Electron capture from hydrogen (n = 3) into F⁸⁺ (n = 18)

An electron in ℝ³ has H = −½Δ − 9/r_A − 1/r_B in atomic units, with A and B fixed R apart. In ξ = (r_A+r_B)/R and η = (r_B−r_A)/R, the level 19wσ of FH⁹⁺ has axial angular momentum m = 0, one node in ξ and 17 nodes in η, and 20xσ has one more in η (the names are those of the united atom). How close do their energies E come for 90 ≤ R ≤ 115?

Bounds are rounded outwards (lower ones down, upper ones up). Percentages and the tables' bounds on the gap come from the printed numbers.

A's n = 18 parabolic state with n₁ = 1, n₂ = 16 has E ≈ −1/8 − 1/R − 45/R² − 2054/R³, and B's n = 3 state with n₂ = 1 has E ≈ −1/18 − 9/R + 324/R³. To order 1/R these uncertified curves meet at 8/(5/72) = 115, and with all their terms at 106. Their combinations have 16 + 1 = 17 or 18 nodes in η.

With E = −2p²/R², 2r_Ar_B(H−E) is the sum of X = −∂(ξ²−1)∂ + p²(ξ²−1) − 10Rξ on ξ > 1 and Y = −∂(1−η²)∂ + p²(1−η²) − 8Rη on |η| < 1. Both levels use X's second eigenvalue α, with Y's 18th or 19th β. Those never coincide, so 19wσ and 20xσ can't cross. As α + β grows with p and vanishes at a level, the level is above a trial energy exactly when α + β > 0 there. On Laguerre and Legendre series, X and Y are diagonal plus a sum of squares. Dropping the squares beyond a cut gives exact floors under α and β, and zeroing the coefficients beyond it gives ceilings.
At R = 104.27 and p = 27.805, 19wσ has α ≤ −936.9 and β ≤ 936.8, so α + β ≤ −0.1, and 20xσ has α ≥ −936.91 and β ≥ 937.05, so α + β ≥ 0.14. In Y, 773.1(1−η²) − 834.2η crests at η = −0.54 with the value 998.1, 61.3 above 19wσ's β ≈ 936.8, so the electron has to tunnel from B to A.

At 104.27, cuts at N Laguerre and L Legendre terms give:
N | L | 19wσ | 20xσ | apart by at least | time
3 | 35 | [−0.244, −0.139] | [−0.241, −0.129] | overlap | 30 ms
4 | 38 | [−0.208, −0.142] | [−0.192, −0.135] | overlap | 30 ms
5 | 41 | [−0.159, −0.142] | [−0.145, −0.139] | overlap | 30 ms
5 | 45 | [−0.14277, −0.14222] | [−0.14245, −0.14205] | overlap | 30 ms
6 | 49 | [−0.1422684, −0.1422630] | [−0.1421736, −0.1421683] | 0.0000894 | 40 ms
7 | 53 | [−0.1422638, −0.1422637] | [−0.1421691, −0.1421689] | 0.0000946 | 30 ms

From 90 to 115 the two trade places. The last column has each one's probability (uncertified) of being on B's side of the crest in Y's potential.
R | 19wσ | 20xσ | gap ≤ | on B
90 | [−0.1564, −0.1563] | [−0.1486, −0.1485] | 0.0079 | 0.98, 0.06
103.9 | [−0.14255, −0.14254] | [−0.14233, −0.14232] | 0.00023 | 0.94, 0.06
104.15 | [−0.14235, −0.14234] | [−0.14223, −0.14222] | 0.00013 | 0.76, 0.24
104.27 | [−0.14226374, −0.14226373] | [−0.14216900, −0.14216899] | 9.48×10⁻⁵ | 0.47, 0.53
104.4 | [−0.14221, −0.14220] | [−0.14209, −0.14208] | 0.00013 | 0.19, 0.81
104.7 | [−0.14210, −0.14209] | [−0.14185, −0.14184] | 0.00026 | 0.03, 0.97
115 | [−0.1395, −0.1394] | [−0.1341, −0.1340] | 0.0055 | <0.01, >0.99

A table says nothing between its rows, but the product RE falls as R grows, by the virial theorem. So on a stretch [x, y] the gap is at least (y × 20xσ's floor at y − x × 19wσ's ceiling at x)/y. For instance,
on [110.7, 115], (110.7×0.1404 − 115×0.1341)/115 ≥ 0.00105;
on [108.2, 110.7], (108.2×0.141 − 110.7×0.1372)/110.7 ≥ 0.000615;
on [106.7, 108.2], (106.7×0.1414 − 108.2×0.1391)/108.2 ≥ 0.000339;
on [104.311, 104.36], (104.311×0.142241 − 104.36×0.142111)/104.36 ≥ 6.32×10⁻⁵;
on [104.267, 104.311], (104.267×0.142265 − 104.311×0.142144)/104.311 ≥ 6.09×10⁻⁵;
on [104.222, 104.267], (104.222×0.142293 − 104.267×0.142171)/104.267 ≥ 6.05×10⁻⁵;
on [91.7, 97.2], (91.7×0.1543 − 97.2×0.1449)/97.2 ≥ 0.000669;
on [90, 91.7], (90×0.1563 − 91.7×0.1476)/91.7 ≥ 0.00580.
24 stretches prove a gap of at least 5.00×10⁻⁵, 43 stretches (1.9 s) prove 8.70×10⁻⁵, and 76 stretches (3.5 s) prove 9.30×10⁻⁵. So the least gap is in [9.30×10⁻⁵, 9.48×10⁻⁵], which fixes it to 1.9%; its top end is 0.17% of hydrogen's n = 3 binding energy.

The slopes of the two series differ by 8/R² − 90/R³ − 7134/R⁴ = 0.000599 at R = 104. With that, Landau–Zener theory (no bound) gives even odds of capture in one passage at the radial speed π(9.48×10⁻⁵)²/(2 ln 2 × 0.000599) = 3.4×10⁻⁵.